Two qubits with XX coupling, and two modes with transverse and bond coupling

With Pauli matrices X, Y, Z and untruncated oscillators a and b, in units of a's quantum,
H = 0.5(Z₁ + Z₂) + 0.5X₁X₂ + a†a + 1.5b†b + 0.3(X₁ + X₂)(a + a†) + 0.5X₁X₂(b + b†).
Bound the ground energy E from below, by sums of squares and by constraints on the ground state's moments.

Bounds are rounded outwards (lower ones down, upper ones up). Gaps and percentages come from the printed numbers, unless stated otherwise.

H is real and commutes with Z₁Z₂(−1)^(a†a) and the relabelling (2 → 1, 1 → 2). A Ritz state with up to 6 quanta gives E ≤ −1.24760587, which is S ≈ 0.130 below the uncoupled level at −1.118. Dropping the squares A†A with A = 0.3(X₁ + X₂) + a and 1.5A†A with A = (1/3)X₁X₂ + b leaves −26/75 + 0.5(Z₁ + Z₂) + 0.32X₁X₂, so E ≥ −1.3967, a gap of 1.1 S.

Any other squares A†A may be dropped too, if what remains acts on the qubits alone. Letting A combine a, a†, b, b† and qubit operators of the same symmetry gives −1.2574, closing 93% of that gap. Further terms in A, the best pair first, with the runners-up in brackets:
Y₁Y₂a and Y₁Y₂a†: −1.2543, 96% closed (in their place, the pair with Y₁Y₂b would reach about −1.2563 and that with Z₁Z₂a −1.2564).
(X₁Z₂a + Z₁X₂a) and (X₁Z₂a† + Z₁X₂a†): −1.2508, 98% closed (in their place, the pair with Y₁Y₂b would reach about −1.2532 and that with (i(Y₁a + Y₂a)) −1.2535).
Z₁Z₂b and Z₁Z₂b†: −1.2502, 98% closed (in their place, the pair with (i(Y₁a + Y₂a)) would reach about −1.2504 and that with X₁X₂b −1.2504).

Pruned and rounded, such a certificate is H = R + Σ Qᵢⱼvᵢ†vⱼ, with Q positive semidefinite and given by its lower triangle:
v = (X₁ + X₂, i(Y₁Z₂ + Z₁Y₂), a, Y₁Y₂a),
Q = [0.041; 0.04, 0.041; 0.053, 0.053, 0.251; −0.053, −0.053, −0.249, 0.251].
v = (Z₁ + Z₂, X₁X₂, i(X₁Y₂ + Y₁X₂), Z₁Z₂, b, b†, X₁Z₂a + Z₁X₂a, X₁Z₂a† + Z₁X₂a†, Z₁Z₂b),
Q = [0.062; −0.108, 0.427; 0.085, −0.21, 0.134; 0.04, −0.082, 0.059, 0.029; 0.035, 0.397, −0.06, 0.028, 1.464; −0.035, 0.103, −0.06, −0.028, 0, 0.035; 0.076, −0.027, 0.074, 0.034, 0.016, 0.001, 0.241; 0.016, −0.048, 0.028, 0.013, −0.001, −0.016, 0, 0.008; 0, 0, 0, 0, 0, 0, 0, 0, 0.001].
Expanding reproduces H's terms with oscillators, for example:
X₁a: 0.053 + 0.053 + 0.076 + 0.016 + 0.074 + 0.028 = 0.3
X₁X₂b: 0.397 + 0.103 = 0.5
a†a: 0.251 + 0.251 + 2·0.241 + 2·0.008 = 1
b†b: 1.464 + 0.035 + 0.001 = 1.5
iY₁a: 0.027 − 0.048 + 0.034 − 0.013 = 0
Z₁b: 0.035 − 0.035 = 0
iY₁Z₂a: −0.053 − 0.053 + 0.076 − 0.016 + 0.074 − 0.028 = 0
iX₁Y₂b: 0.06 − 0.06 = 0
Z₁Z₂b: 0.028 − 0.028 = 0
Y₁Y₂a†a: −2·0.249 + 2·0.241 + 2·0.008 = 0
What remains is R = −1.063 − 0.004X₁X₂ − 0.232Z₁Z₂, whose lowest eigenvalue gives E ≥ −1.299. This short version closes 66% of the first gap.

Allowing every A that is linear in the oscillators is the same as minimizing ⟨H⟩ over moments of degree 2 with all ⟨A†A⟩ ≥ 0, and gives −1.24779. An eigenstate also has ⟨[H, O]⟩ = 0, which that optimum violates. Of the most violated cases, these four gain most, with shares from unrounded bounds:
[H, X₁ab] = −0.3b − 0.5X₂a − 0.3X₁X₂b − 2.5X₁ab + iY₁ab has the mean −0.0015. Imposed alone, it closes 1.1% of what is left.
[H, X₁X₂a²] = −0.6(X₁a + X₂a) − 2X₁X₂a² + i(X₁Y₂a² + Y₁X₂a²) has the mean −0.0032. Imposed alone, it closes under 1% of what is left.
[H, iY₁a] = −0.3Z₁ − 0.3iY₁X₂ + X₁a − iY₁a − Z₁X₂a − 0.6(Z₁a² + Z₁a†a) − Z₁X₂ab − Z₁X₂b†a has the mean 0.0018. Imposed alone, it closes under 1% of what is left.
[H, Z₁b] = −0.5iY₁X₂ − 1.5Z₁b − iY₁X₂b − 0.6i(Y₁ab + Y₁a†b) − i(Y₁X₂b² + Y₁X₂b†b) has the mean 0.0017. Imposed alone, it closes under 1% of what is left.
A ground state has ⟨O†[H, O]⟩ ≥ 0 as well, since O cannot lower its energy. The cases that limit the fourth moments are
O = a²: ⟨0.6(X₁a†²a + X₂a†²a) + 2a†²a²⟩ ≤ 0.
O = ab: ⟨0.3(X₁a†b†b + X₂a†b†b) + 0.5X₁X₂a†b†a + 2.5a†b†ab⟩ ≤ 0.
O = b²: ⟨X₁X₂b†²b + 3b†²b²⟩ ≤ 0.

In the table O runs over the products whose commutator fits the degree, and ⟨Oᵢ†[H, Oⱼ]⟩ is a positive matrix.
constraints | moments | lower bound | gap/S | time
degree 2: squares | 44 | −1.24779 | 0.0014 | 20 ms
and [H, O] | 44 | −1.24772 | 8.8e-4 | 20 ms
and O†[H, O] | 44 | −1.24772 | 8.8e-4 | 70 ms
degree 4: squares alone | 189 | −1.24778 | 0.0013 | 0.2 s
and O†[H, O] for O = a², ab, b² | 189 | −1.2476078 | 1.5e-5 | 0.1 s
and [H, O] | 189 | −1.24760675 | 6.8e-6 | 0.2 s
and O†[H, O] | 189 | −1.24760591* | 3.1e-7 | 0.5 s
*Proved, but the solver was too inaccurate to tell whether these constraints give more.
Squares of degree 4 alone gain nothing beyond numerical accuracy, as their quartic terms cannot cancel. The solver's residuals are bounded with the ground state's ‖aᵏψ‖ ≤ 0.6ᵏ and ‖bᵏψ‖ ≤ (1/3)ᵏ, which follow from taking those powers for O. Maximizing ⟨H⟩ under the last row's constraints gives E ≤ −1.2476058 with no trial state.

With ⟨H⟩ held below the Ritz bound, the sixth row encloses these moments of the equal mixture of ground states:
moment | first row's optimum (uncertified) | proved
⟨Z₁⟩ | −0.848 | [−0.8479, −0.8478]
⟨X₁X₂⟩ | −0.413 | [−0.4136, −0.4135]
⟨X₁a⟩ | −0.076 | [−0.0759, −0.0758]
⟨X₁X₂b⟩ | −0.180 | [−0.1792, −0.1791]
⟨a²⟩ | 0.046 | [0.0455, 0.0456]
⟨a†a⟩ | 0.021 | [0.0205, 0.0206]
⟨b†b⟩ | 0.038 | [0.0378, 0.0379]